How small can Cm⁶⁵⁺ be?

Cm⁶⁵⁺ (gallium-like curium) has 31 electrons and a fixed nucleus, with H = Σᵢ(−½∇ᵢ² − 96/rᵢ) + W (continuum, nonrelativistic, atomic units), where W sums 1/rᵢⱼ over 465 pairs. What do bounds on energies prove about ⟨Σrᵢ⟩, ⟨Σrᵢ²⟩ and ⟨Σ1/rᵢ²⟩ in an exact ground state, of energy E?

Bounds are rounded outwards (lower ones down, upper ones up), as are the two percentages that pin ⟨Σ1/rᵢ²⟩. The gap and percentages come from the printed numbers.

The Hartree–Fock determinant [Ar] 3d¹⁰ 4s² 4p ²P° gives E ≤ −24708. So for an observable A and any number t, a lower bound L on H + tA gives, in the ground state, t⟨A⟩ ≥ L − E ≥ L + 24708. Smearing the 31 electrons to Gaussians of width s lowers their repulsion, and their difference from a screening charge (charges q shaped like exp(−r²/a²)) has a positive Coulomb energy. Dropping that square gives Onsager's inequality W ≥ Σᵢu(rᵢ) − D, with u(r) = maxₛ[Σq erf(r/√(a² + s²))/r − 1/(√(2π)s)] and D = ΣΣqq′/√(π(a² + a′²)). That leaves independent electrons, whose lowest levels we add up. At t = 0, (q, a) = (1.6, 0.015), (5.7, 0.042), (17.2, 0.11), (6.5, 0.23) gives D ≤ 3697.45 (the unrounded sum of self-energies near 68.1, 309, 1073, 73.3 and cross terms near 231, 280, 50.9, 940, 179, 495). At a few radii, with one term for each Gaussian and the smeared electron's self-energy last, adding the terms as rounded:

r | best s | u(r) | screened charge 96 − ru
0.01 | 0.011 | 88 + 146 + 175 + 32 − 36 = 405 | 92.0
0.02 | 0.014 | 67 + 136 + 173 + 32 − 28 = 380 | 88.4
0.05 | 0.023 | 31.7 + 98.1 + 162.0 + 31.2 − 17.3 = 305.7 | 80.7
0.1 | 0.037 | 16.0 + 56.3 + 133.6 + 29.7 − 10.8 = 224.8 | 73.5
0.2 | 0.071 | 8.0 + 28.5 + 83.4 + 24.7 − 5.6 = 139.0 | 68.2
0.5 | 0.21 | 3.20 + 11.39 + 34.30 + 12.70 − 1.90 = 59.69 | 66.2

Lower bounds on the filled levels of −½∇² − 96/r + u are 1s² −4218.62, 2s² −867.17, 2p⁶ −847.67, 3s² −325.79, 3p⁶ −316.39, 3d¹⁰ −298.85, 4s² −167.43, 4p −163.10, so E ≥ −21293.98 − 3697.45 ≥ −24992. That gap, 284 or 1.1% of the upper bound's size, gets divided by t, so t can't be small, while a large t distorts the atom.

The virial theorem puts the kinetic energy at T ≤ 24992. Hardy's inequality gives ⟨Σ1/rᵢ²⟩ ≤ 8T ≤ 199936. Filling oscillator shells, 2 × 1.5 + 6 × 2.5 + 12 × 3.5 + 11 × 4.5 = 109.5, gives ⟨Σrᵢ²⟩ ≥ 109.5²/2T ≥ 0.239. Filling hydrogenic ones gives ⟨Σ1/rᵢ⟩ ≤ 2√((2/2 + 8/8 + 18/18 + 3/32)T) ≤ 557, so ⟨Σrᵢ⟩ ≥ 31²/557 ≥ 1.72. Adding tA to the one-electron potential, and refitting the screening, gives, around the best t:

A | t | L | ⟨A⟩
Σ1/rᵢ² | −0.015 | −25772 | ≤ 70934
Σ1/rᵢ² | −0.03 | −26674 | ≤ 65534
Σ1/rᵢ² | −0.07 | −30082 | ≤ 76772
Σ1/rᵢ² | 0.02 | −24094 | ≥ 30700
Σ1/rᵢ² | 0.05 | −22972 | ≥ 34720
Σ1/rᵢ² | 0.1 | −21499 | ≥ 32090
Σrᵢ | 500 | −23169 | ≥ 3.07
Σrᵢ | 1000 | −21532 | ≥ 3.17
Σrᵢ | 2000 | −18488 | ≥ 3.11
Σrᵢ² | 1500 | −24115 | ≥ 0.395
Σrᵢ² | 3000 | −23422 | ≥ 0.428
Σrᵢ² | 7000 | −21840 | ≥ 0.409

With the term 3000r², (q, a) = (1.6, 0.015), (5.6, 0.041), (20.9, 0.11), (2.8, 0.16) gives D ≤ 4152.10 and, per electron, the lower bounds 1s² −4192.10, 2s² −832.63, 2p⁶ −815.81, 3s² −240.95, 3p⁶ −238.37, 3d¹⁰ −236.26, 4f³ −16.71, so H + tA ≥ −19269.17 − 4152.10 ≥ −23422. Hence ⟨Σrᵢ²⟩ ≥ (−23422 + 24708)/3000 ≥ 0.428. Compared with t = 0, this filling has 3 more in 4f, with 2 fewer in 4s and 1 fewer in 4p.

With the term 1000r, (q, a) = (1.6, 0.015), (6, 0.042), (21, 0.11), (2.3, 0.17) gives D ≤ 4196.15 and, per electron, the lower bounds 1s² −4173.81, 2s² −780.62, 2p⁶ −769.76, 3s² −166.88, 3d¹⁰ −165.75, 3p⁶ −165.68, 4f³ 58.99, so H + tA ≥ −17335.79 − 4196.15 ≥ −21532. Hence ⟨Σrᵢ⟩ ≥ (−21532 + 24708)/1000 ≥ 3.17.

The term −0.03/r² lowers the effective l of s states to √(¼ − 0.06) − ½ = −0.064. Then (q, a) = (1.7, 0.014), (5.7, 0.041), (17.4, 0.11), (6.1, 0.23) gives D ≤ 3756.25 and, per electron, the lower bounds 1s² −4856.78, 2s² −935.36, 2p⁶ −865.96, 3s² −342.65, 3p⁶ −321.06, 3d¹⁰ −301.27, 4s² −173.74, 4p −165.00, so H + tA ≥ −22916.88 − 3756.25 ≥ −26674. Hence ⟨Σ1/rᵢ²⟩ ≤ (−26674 + 24708)/(−0.03) ≤ 65534.

For comparison, per electron in the determinant's (not canonical) orbitals:

subshell | ⟨1/r²⟩ | ⟨r⟩ | ⟨r²⟩
1s | 18256 | 0.0157 | 0.000331
2s | 2088 | 0.0656 | 0.00504
2p | 697 | 0.0553 | 0.00369
3s | 518 | 0.159 | 0.0288
3p | 173 | 0.151 | 0.0261
3d | 101 | 0.130 | 0.0195
4s | 186 | 0.303 | 0.103
4p | 62.4 | 0.297 | 0.0999
sum over all 31 | 48388 | 3.92 | 0.748

So ⟨Σ1/rᵢ²⟩, of which 1s supplies 75%, is pinned between 71% and 136% of the determinant's value. The bound on ⟨Σrᵢ⟩ reaches 81% (from T alone, 44%), and that on ⟨Σrᵢ²⟩, of which 4s supplies 28%, reaches 57% (from T alone, 32%). Neither gets an upper bound, since for t < 0 the energy is unbounded below.